The critical coupling of a confined well in two dimensions

(a) A particle in two dimensions is kept in r < 1, with ψ = 0 at r = 1. It has H = p² − λv, with ħ = 1 and v = 1/r. Enclose the coupling λ₁ above which it has a negative level.
(b) Enclose the coupling λ₁ above which it has a negative level with angular momentum ℓ = 2. The rest is as in (a).
(c) Enclose the coupling λ₁ above which it has a negative level with angular momentum ℓ = 3. The rest is as in (a).

Bounds are rounded outwards (lower ones down, upper ones up), and β is rounded up. Gaps and percentages come from the rounded numbers as printed.

(a) The lowest state f is radial. Here ∇²f = f″ + f′/r, with weight r. The wall sets f(1) = 0. Let G invert f ↦ −∇²f; here Grⁿ = (1 − rⁿ⁺²)/((n + 2)²). Then 1/λ₁ is the top eigenvalue of the positive Birman–Schwinger operator K = Gv. The trace of K is (Gv)(0) = 1, so λ₁ ≥ 1.

For f > 0 and g = Kf, −∇²g = vf, so Barta's inequality and the Rayleigh quotient of g give inf f/g ≤ λ₁ ≤ ∫vfg/∫vg². Integrals use ∫rⁿ = 1/(n + 2) with the weight.

With f = 1, vf = 1/r and g = h, where h = 1 − r.
  (1 − r)(f/g − 1) = r ≥ 0
  ∫vfh = 1 − 1/2 = 1/2
  ∫vh² = 1 − 1 + 1/3 = 1/3
So λ₁ ≥ 1 and λ₁ ≤ 1·(1/2)/(1/3) = 3/2 = 1.5.

With f = 1 − r, vf = 1/r − 1 and g = (1/4)h, where h = 3 − 4r + r².
  (3 − r)(f/g − 4/3) = 4r/3 ≥ 0
  ∫vfh = 3 − 7/2 + 5/3 − 1/4 = 11/12
  ∫vh² = 9 − 12 + 22/3 − 2 + 1/5 = 38/15
So λ₁ ≥ 4/3 > 1.333333 and λ₁ ≤ 4·(11/12)/(38/15) = 55/38 < 1.447369.

With f = 3 − 4r + r², vf = 3/r − 4 + r and g = (1/9)h, where h = 19 − 27r + 9r² − r³.
  (19 − 8r + r²)(f/g − 27/19) = 45r/19 − 27r²/19 = r(45/19 − 27r/19) ≥ 0
  ∫vfh = 57 − 157/2 + 154/3 − 33/2 + 13/5 − 1/6 = 473/30
  ∫vh² = 361 − 513 + 357 − 131 + 27 − 3 + 1/7 = 687/7
So λ₁ ≥ 27/19 > 1.421052 and λ₁ ≤ 9·(473/30)/(687/7) = 3311/2290 < 1.445852.

By the trace, K's other eigenvalues are at most 1 − 2290/3311 ≤ 0.31 = β. This f has ∫vf² = 9 − 12 + 22/3 − 2 + 1/5 = 38/15, and Temple's inequality for K gives λ₁ ≥ (∫vfg − β∫vf²)/(∫vg² − β∫vfg) = (473/270 − 0.31·(38/15))/(229/189 − 0.31·(473/270)) > 1.445658.

So 1.445658 ≤ λ₁ ≤ 1.445852, a gap of 0.013% of λ₁ itself. Numerically (uncertified) λ₁ ≈ 1.4457965. On the same scale the lower bounds 1.000000, 1.000000, 1.333333, 1.421052 and 1.445658 miss it by 31%, 31%, 7.8%, 1.7% and 0.0096%, and the upper bounds 1.500000, 1.447369 and 1.445852 by 3.7%, 0.11% and 0.0038%.

(b) Writing ψ = r²e^(2iθ)f(r) makes f a radial function in 6 dimensions, with ∇²f = f″ + 5f′/r and weight r⁵. Let G invert f ↦ −∇²f; here Grⁿ = (1 − rⁿ⁺²)/((n + 2)(n + 6)). The trace of K is (Gv)(0) = 1/5, so λ₁ ≥ 5.

Integrals use ∫rⁿ = 1/(n + 6) with the weight.

With f = 1, vf = 1/r and g = (1/5)h, where h = 1 − r.
  (1 − r)(f/g − 5) = 5r ≥ 0
  ∫vfh = 1/5 − 1/6 = 1/30
  ∫vh² = 1/5 − 1/3 + 1/7 = 1/105
So λ₁ ≥ 5 and λ₁ ≤ 5·(1/30)/(1/105) = 35/2 = 17.5.

With f = 1 − r, vf = 1/r − 1 and g = (1/60)h, where h = 7 − 12r + 5r².
  (7 − 5r)(f/g − 60/7) = 300r/7 ≥ 0
  ∫vfh = 7/5 − 19/6 + 17/7 − 5/8 = 31/840
  ∫vh² = 49/5 − 28 + 214/7 − 15 + 25/9 = 47/315
So λ₁ ≥ 60/7 > 8.57 and λ₁ ≤ 60·(31/840)/(47/315) = 1395/94 < 14.85.

With f = 7 − 12r + 5r², vf = 7/r − 12 + 5r and g = (1/105)h, where h = 67 − 147r + 105r² − 25r³.
  (67 − 80r + 25r²)(f/g − 54/5) = 57/5 + 339r − 270r² = r(339 − 270r) + 57/5 ≥ 0
  ∫vfh = 469/5 − 611/2 + 2834/7 − 1085/4 + 275/3 − 25/2 = 451/420
  ∫vh² = 4489/5 − 3283 + 5097 − 8555/2 + 6125/3 − 525 + 625/11 = 2569/330
So λ₁ ≥ 54/5 = 10.8 and λ₁ ≤ 105·(451/420)/(2569/330) = 74415/5138 < 14.49.

So 10.80 ≤ λ₁ ≤ 14.49, a gap of 26% of λ₁ itself. Numerically (uncertified) λ₁ ≈ 14.396. On the same scale the lower bounds 5.00, 5.00, 8.57 and 10.80 miss it by 65%, 65%, 40% and 25%, and the upper bounds 17.50, 14.85 and 14.49 by 22%, 3.2% and 0.65%.

(c) Writing ψ = r³e^(3iθ)f(r) makes f a radial function in 8 dimensions, with ∇²f = f″ + 7f′/r and weight r⁷. Let G invert f ↦ −∇²f; here Grⁿ = (1 − rⁿ⁺²)/((n + 2)(n + 8)). The trace of K is (Gv)(0) = 1/7, so λ₁ ≥ 7.

Integrals use ∫rⁿ = 1/(n + 8) with the weight.

With f = 1, vf = 1/r and g = (1/7)h, where h = 1 − r.
  (1 − r)(f/g − 7) = 7r ≥ 0
  ∫vfh = 1/7 − 1/8 = 1/56
  ∫vh² = 1/7 − 1/4 + 1/9 = 1/252
So λ₁ ≥ 7 and λ₁ ≤ 7·(1/56)/(1/252) = 63/2 = 31.5.

With f = 1 − r, vf = 1/r − 1 and g = (1/112)h, where h = 9 − 16r + 7r².
  (9 − 7r)(f/g − 112/9) = 784r/9 ≥ 0
  ∫vfh = 9/7 − 25/8 + 23/9 − 7/10 = 41/2520
  ∫vh² = 81/7 − 36 + 382/9 − 112/5 + 49/11 = 244/3465
So λ₁ ≥ 112/9 > 12.4 and λ₁ ≤ 112·(41/2520)/(244/3465) = 3157/122 < 25.9.

With f = 9 − 16r + 7r², vf = 9/r − 16 + 7r and g = (1/189)h, where h = 103 − 243r + 189r² − 49r³.
  (103 − 140r + 49r²)(f/g − 33/2) = 3/2 + 987r − 1617r²/2 = r(987 − 1617r/2) + 3/2 ≥ 0
  ∫vfh = 927/7 − 3835/8 + 6310/9 − 2583/5 + 2107/11 − 343/12 = 14603/27720
  ∫vh² = 10609/7 − 25029/4 + 10887 − 50974/5 + 59535/11 − 3087/2 + 2401/13 = 79809/20020
So λ₁ ≥ 33/2 = 16.5 and λ₁ ≤ 189·(14603/27720)/(79809/20020) < 25.0.

So 16.5 ≤ λ₁ ≤ 25.0, a gap of 34% of λ₁ itself. Numerically (uncertified) λ₁ ≈ 24.68. On the same scale the lower bounds 7.0, 7.0, 12.4 and 16.5 miss it by 72%, 72%, 50% and 33%, and the upper bounds 31.5, 25.9 and 25.0 by 28%, 4.9% and 1.3%.